⁵⁵Co in the f7/2–p3/2 shell model with a surface delta force, spin 11/2

⁵⁵Co is modelled as seven protons and eight neutrons outside an inert ⁴⁰Ca core, in the finite basis of the orbits 0f7/2 and 1p3/2 at ε = 0 and 2.1 MeV. They interact only through the surface delta force −4πA δ(Ω₁₂), with all radial integrals set to 1 and A = 0.6 MeV for pairs of isospin 0 and 0.4 MeV for isospin 1. Bound E, the lowest of the 3,698 levels with spin I = 11/2.

Bounds are rounded outwards (lower ones down, upper ones up). Gaps come from the printed numbers.

Diagonal elements of the interaction V, in MeV:
f7/2–f7/2, J = 0…7: −1.60, −1.26, −0.38, −0.59, −0.19, −0.56, −0.09, −0.98
f7/2–p3/2, J = 2…5: −0.82, −0.91, −0.08, −1.60 (T = 0) and −0.82, 0, −0.25, 0 (T = 1)
p3/2–p3/2, J = 0…3: −0.80, −0.72, −0.16, −0.72
Between J = 0 pairs in f7/2, p3/2, V ≈ [−1.60, −1.13; −1.13, −0.80].

Average over all determinants of protons (f7/2)⁷, neutrons (f7/2)⁸. Pair counts times means of the unrounded V, isospin 0 then 1, are 31.5·(−0.8000) + 73.5·(−0.2286) for f7/2–f7/2. With Σε = 0, this centroid, taken without regard to spin, is −42.00.

H is the sum over 105 pairs of V + (ε₁ + ε₂)/14, whose lowest eigenvalues, with their (J, T), are at least −2.308 (0, 1), −2.047 (5, 0), −2.043 (3, 0) and −1.867 (1, 0). So E ≥ 105·(−2.308) ≥ −242.34. By Sasaki's bound one pair state holds at most (15 − 1)/2 = 7 pairs, so filling the multiplets gives E ≥ 21·(−2.308) + 77·(−2.047) + 7·(−2.043) ≥ −220.39.

Minimizing ⟨H⟩ over two-body density matrices that obey necessary conditions gives a lower bound. Coupled to good angular momentum, the matrix has 30 entries, with ⟨I²⟩ = 143/4 (which fixes the spin only on average) and ⟨T²⟩ ≥ 3/4. D, Q and G require ⟨O†O⟩ ≥ 0 for O = aa, a†a† and a†a, and T1 and T2 require ⟨O†O + OO†⟩ ≥ 0 for a†a†a† and a†a†a, in blocks labelled by the rank and isospin of O. Where a row's optimum clearly violates a block not yet imposed, one is named.
conditions | blocks, largest size | E ≥ | gap | violated eigenvalue | time
D | 12, 3 | −156.82 | 3390% | G(1, 0): −8.3 | 20 ms
DQ | 24, 3 | −80.06 | 1057% | G(1, 0): −3.5 | 40 ms
DG | 28, 4 | −53.95 | 263% | Q(4, 1): −0.13 | 60 ms
DQG | 40, 4 | −52.96 | 233% | T2(1/2, 1/2): −0.22 | 50 ms
+T1 | 58, 12 | −52.23 | 211% | T2(1/2, 1/2): −0.17 | 0.1 s
+T2 | 79, 34 | −48.64 | 102% | – | 0.3 s
From above, diagonalization (17,427 states, 3 s) gives −45.29. So −48.64 ≤ E ≤ −45.29 MeV, with the lower bound from the +T2 row, whose own certificate isn't printed. Gaps to that upper bound are shares of 3.29 MeV, the trial state's gain below the centroid.

In the trial state, the DQG certificate's squares make up its gap of 7.67 MeV (G 81%, Q 19%). Of its 16 G blocks, these matter most. Listed, from unrounded values, are the lowest eigenvalue at the DQ optimum, the MeV lost if the block is dropped, its squares' value in the trial state, and the main transitions in its leading square.
block | eigenvalue | loss | value | transitions
(2, 1) | −0.25 | 2.5 | 1.33 | 53% p3/2→f7/2, 29% f7/2→f7/2, 14% p3/2→p3/2
(3, 0) | −3.50 | 1.3 | 0.84 | 44% p3/2→f7/2, 27% f7/2→f7/2, 15% p3/2→p3/2
(3, 1) | −0.83 | 1.3 | 1.50 | 37% f7/2→f7/2, 29% p3/2→p3/2, 25% p3/2→f7/2
(2, 0) | −1.54 | 0.53 | 0.42 | 63% p3/2→f7/2, 20% f7/2→p3/2, 9% p3/2→p3/2
(5, 0) | −1.54 | 0.50 | 0.81 | 53% p3/2→f7/2, 27% f7/2→p3/2, 20% f7/2→f7/2
(1, 0) | −3.50 | 0.12 | 0.25 | 70% p3/2→p3/2, 30% f7/2→f7/2
(1, 1) | −1.16 | 0.071 | 0.34 | 65% f7/2→f7/2, 35% p3/2→p3/2
(5, 1) | −0.25 | 0.039 | 0.67 | 43% p3/2→f7/2, 37% f7/2→f7/2, 20% f7/2→p3/2

The orbits' occupations (uncertified), and the number of pairs in the fullest J = 0 isotriplet:
optimum | f7/2 | p3/2 | pairs
DQ | 11.00 | 4.00 | 23.90
DQG | 11.00 | 4.00 | 3.86
+T1 | 11.25 | 3.75 | 4.15
+T2 | 12.62 | 2.38 | 2.84
diagonalization | 12.09 | 2.91 | 2.14

With ⟨H⟩ ≤ −45.29 added, the last rung proves that the lowest state has, on average, 9.98 to 14.48 nucleons in f7/2 and 0.52 to 5.02 in p3/2. So f7/2 holds at least 0.52 fewer than the 15 of simple filling.